⁶³Zn in the p3/2–f5/2–p1/2 shell model with pairing and quadrupole forces

⁶³Zn is modelled as two protons and five neutrons outside an inert ⁵⁶Ni core, in the finite basis of the orbits 1p3/2, 0f5/2 and 1p1/2 at ε = 0, 0.8 and 1.1 MeV. They interact only through isovector pairing of time-reversed states, with G = 0.3 MeV (so that a J = 0 pair in one orbit gains (j + ½)G), and the force −0.1 MeV·(r₁r₂/b²)² P₂(cos θ₁₂) between distinct nucleons, for oscillator orbitals of length b. Bound the ground-state energy E, the lowest of 6,457 levels.

Bounds are rounded outwards (lower ones down, upper ones up). Gaps come from the printed numbers, and each set of other percentages is rounded to sum to 100%, counting any unlisted rest.

Diagonal elements of the interaction V, in MeV:
p3/2–p3/2, J = 0…3: −1.00, −0.08, 0.24, −0.08
p3/2–f5/2, J = 1…4: −0.35, 0.10, 0.20, −0.15 (T = 0) and −0.30, −0.01, 0.31, −0.08 (T = 1)
p3/2–p1/2, J = 1, 2: −0.41, −0.08 (T = 0) and 0.41, 0.08 (T = 1)
f5/2–f5/2, J = 0…5: −1.36, −0.30, −0.05, 0.19, 0.23, −0.17
f5/2–p1/2, J = 2, 3: 0.06, −0.28 (T = 0) and −0.06, 0.28 (T = 1)
p1/2–p1/2, J = 0, 1: −0.30, 0
Between J = 0 pairs in p3/2, f5/2, p1/2, V ≈ [−1.00, −0.83, −1.00; −0.83, −1.36, −1.00; −1.00, −1.00, −0.30].

Average over all determinants of protons (p3/2)², neutrons (p3/2)⁴ (f5/2)¹. Pair counts times means of the unrounded V, isospin 0 then 1, are 5·(−0.081) + 10·0.035 for p3/2–p3/2 and 1·(−0.020) + 5·0.020 for p3/2–f5/2. With Σε = 0.8, this centroid gives E ≤ 0.83.

H is the sum over 21 pairs of V + (ε₁ + ε₂)/6, whose lowest eigenvalues, with their (J, T), are at least −2.628 (0, 1), −0.837 (1, 0), −0.701 (1, 0) and −0.564 (2, 0). So E ≥ 21·(−2.628) ≥ −55.19. By Sasaki's bound one pair state holds at most (7 − 1)/2 = 3 pairs, so filling the multiplets gives E ≥ 9·(−2.628) + 9·(−0.837) + 3·(−0.701) ≥ −33.29.

Minimizing ⟨H⟩ over two-body density matrices that obey necessary conditions gives a lower bound. Coupled to good angular momentum, the matrix has 63 entries, with ⟨T²⟩ ≥ 15/4. D, Q and G require ⟨O†O⟩ ≥ 0 for O = aa, a†a† and a†a, and T1 and T2 require ⟨O†O + OO†⟩ ≥ 0 for a†a†a† and a†a†a, in blocks labelled by the rank and isospin of O. Where a row's optimum clearly violates a block not yet imposed, one is named. The last row gives up isospin averaging, to fix exactly Z = 2 valence protons.
conditions | blocks, largest size | E ≥ | gap | violated eigenvalue | time
D | 10, 5 | −55.19 | 971% | G(1, 0): −1.9 | 30 ms
DQ | 20, 5 | −55.19 | 971% | G(1, 0): −1.9 | 60 ms
DG | 22, 8 | −9.67 | 101% | T2(1/2, 1/2): −0.15 | 80 ms
DQG | 32, 8 | −9.67 | 101% | T2(1/2, 1/2): −0.15 | 0.1 s
+T1 | 45, 22 | −9.64 | 100% | T2(1/2, 1/2): −0.13 | 0.2 s
+T2 | 60, 66 | −7.03 | 50% | – | 0.9 s
+sharp Z | 64, 130 | −6.24 | 35% | – | 13 s
From above, Hartree–Fock (0.2 s) gives −2.59 and diagonalization (6,457 states, 0.3 s) gives −4.40. So −6.24 ≤ E ≤ −4.40 MeV, with the lower bound from the +sharp Z row, whose own certificate isn't printed. Gaps to that upper bound are shares of 5.23 MeV, the trial state's gain below the centroid.

In the trial state, the DQG certificate's squares make up its gap of 5.27 MeV (G 69%, D 31%). Of its 12 G blocks, these matter most. Listed, from unrounded values, are the lowest eigenvalue at the DQ optimum, the MeV lost if the block is dropped, its squares' value in the trial state, and the main transitions in its leading square.
block | eigenvalue | loss | value | transitions
(1, 0) | −1.89 | 4.1 | 0.85 | 49% f5/2→f5/2, 42% p3/2→p3/2, 7% f5/2→p3/2
(3, 0) | −1.65 | 0.61 | 0.67 | 38% f5/2→p3/2, 20% p3/2→f5/2, 18% f5/2→p1/2
(1, 1) | −0.38 | 0.43 | 1.01 | 36% f5/2→p3/2, 34% p1/2→p1/2, 13% f5/2→f5/2
(2, 0) | −1.76 | 0.33 | 0.50 | 34% f5/2→p3/2, 31% f5/2→p1/2, 21% p1/2→f5/2
(5, 0) | −1.19 | 0.20 | 0.29 | 100% f5/2→f5/2
(4, 0) | −1.40 | 0.20 | 0.29 | 68% f5/2→p3/2, 32% p3/2→f5/2

The orbits' occupations (uncertified), and the number of pairs in the fullest J = 0 isotriplet, with I the total spin:
optimum | p3/2 | f5/2 | p1/2 | pairs | ⟨I²⟩
DQ | 2.63 | 2.85 | 1.51 | 21.00 | −179.9
DQG | 2.99 | 2.85 | 1.17 | 3.07 | 0.0
+T1 | 2.89 | 2.96 | 1.15 | 3.07 | 0.0
+T2 | 3.21 | 3.16 | 0.63 | 2.32 | 0.9
Hartree–Fock | 3.25 | 2.86 | 0.89 | 0.88 | 20.5
diagonalization | 3.48 | 2.68 | 0.83 | 1.56 | 3.8

With ⟨H⟩ ≤ −4.4 added, the last rung proves that the lowest state has, on average, 1.33 to 5.29 nucleons in p3/2, 0.99 to 4.89 in f5/2 and 0.02 to 2.46 in p1/2. So p3/2 holds at least 0.71 fewer than the 6 of simple filling.